Hydrogen in a hard sphere with an electric field

In atomic units and without spin, H = ½p² − 1/r + 0.3z in the continuum ball r < 4, with ψ = 0 at its wall. Enclose E, the lowest level with L_z = 0. Levels are counted within that sector.

Bounds are rounded outwards (lower ones and floors down, upper ones up). Gaps come from the printed numbers.

Split off U = 0.3z, which is at least −1.2 in the ball. The rest separates, and local energies bound its first levels:
level | orbital | at least | with U = −1.2
1 | 1s | −0.4833 | −1.6833
2 | 2p | 0.1435 | −1.0565
3 | 2s | 0.4202 | −0.7798
4 | 3d | 0.6213 | −0.5787
5 | 4f | 1.1430 | −0.0570
6 | 3p | 1.2615 | 0.0615

Try f = (4 − r)Y(0, 0), where Y(ℓ, m) are normalized spherical harmonics with Condon–Shortley signs.
  zY(0, 0) = r[(√3/3)Y(1, 0)], and ⟨r⟩ = 2.
With ⟨½p²⟩ = 5/16 and ⟨1/r⟩ = 5/8, E ≤ 0.3125 − 0.625 ≤ −0.3125, and the variance is 0.3129. Temple's bound E ≥ ⟨H⟩ − variance/(ρ − ⟨H⟩) needs a floor ρ under level 2 but above ⟨H⟩, and −1.0565 is too low.

To raise it, replace U by sU − 1.2(1 − s), so that every level rises with s. A floor ρ for one level then stays valid at larger s. There, each negative root of (H − ρ)v = μ(H − ρ)²v in a basis gives a floor ρ + 1/μ for one of the levels below (Lehmann). With 105 polynomials, and each s chosen beforehand from their Ritz values:
s | floor used | new floors, from level 1 | seconds, given the matrices
0.05 | 0.0615 for level 6 | −1.6236, −0.9977, −0.7193, −0.5189, 0.0030 | 0.005
0.45 | 0.0030 for level 5 | −1.1656, −0.5953, −0.2155, −0.0513 | 0.004
0.55 | −0.0513 for level 4 | −1.0571, −0.5064, −0.0937 | 0.004
1 | −0.0937 for level 3 | −0.6047, −0.1216 | 0.004
With ρ = −0.1216 as the floor for level 2, the single function f gives about −0.31250 − 0.3129/0.1909, so E ≥ −2.0. Three orthogonal functions, each normalized, do better:
function | row of H | row of H² | coefficient
(4 − r)Y(0, 0) | −0.3125, 0.3703, 0 | 0.4106, 0.0405, 0.1481 | 5
r(4 − r)Y(1, 0) | 0.3703, 0.2188, 0.4000 | 0.0405, 0.5787, 0.4500 | −3
r²(4 − r)Y(2, 0) | 0, 0.4000, 0.7500 | 0.1481, 0.4500, 1.5184 | 1
That mixture has ⟨H⟩ ≈ −18.6023/35 ≈ −0.5315, ⟨H²⟩ ≈ 14.5577/35 ≈ 0.4159 and variance 0.133, so −0.86 ≤ E ≤ −0.53.

Lehmann's lower bound is Temple's for the best mixture. Here it and Ritz's upper bound use polynomials in r, x, y and z that vanish at the wall, and Δ ≈ 0.483 is the distance to level 2.
degree | functions | Lehmann from −0.1216 | Ritz | gap/Δ | seconds, given the matrices
1 | 1 | −2.0 | −0.3 | 3.5 | 0.003
2 | 3 | −0.89 | −0.54 | 0.72 | 0.003
3 | 6 | −0.72 | −0.59 | 0.27 | 0.003
4 | 10 | −0.616 | −0.603 | 0.027 | 0.003
5 | 15 | −0.60523 | −0.60460 | 0.0013 | 0.003
7 | 28 | −0.6046386 | −0.6046362 | 5.0e-6 | 0.004
9 | 45 | −0.6046363208 | −0.6046363150 | 1.2e-8 | 0.004
The first floor, −1.0565, is below E itself.

The best function has ⟨z⟩ ≈ −0.896 (f has 0), and its largest weights are 0.8044 on Y(0, 0), 0.1766 on Y(1, 0), 0.0179 on Y(2, 0), 0.0010 on Y(3, 0) and 3.5e-5 on Y(4, 0) (uncertified).

Scaling the applied field:
factor | steps in s | level 2's floor before | after | lower | upper
0.1 | 1 | 0.0235 | 0.1388 | −0.484338 | −0.484336
0.3 | 2 | −0.2165 | 0.1050 | −0.493018 | −0.493017
0.7 | 3 | −0.6965 | −0.0168 | −0.539268 | −0.539267
1 | 4 | −1.0565 | −0.1216 | −0.604637 | −0.604636
1.3 | 5 | −1.4165 | −0.2219 | −0.701623 | −0.701622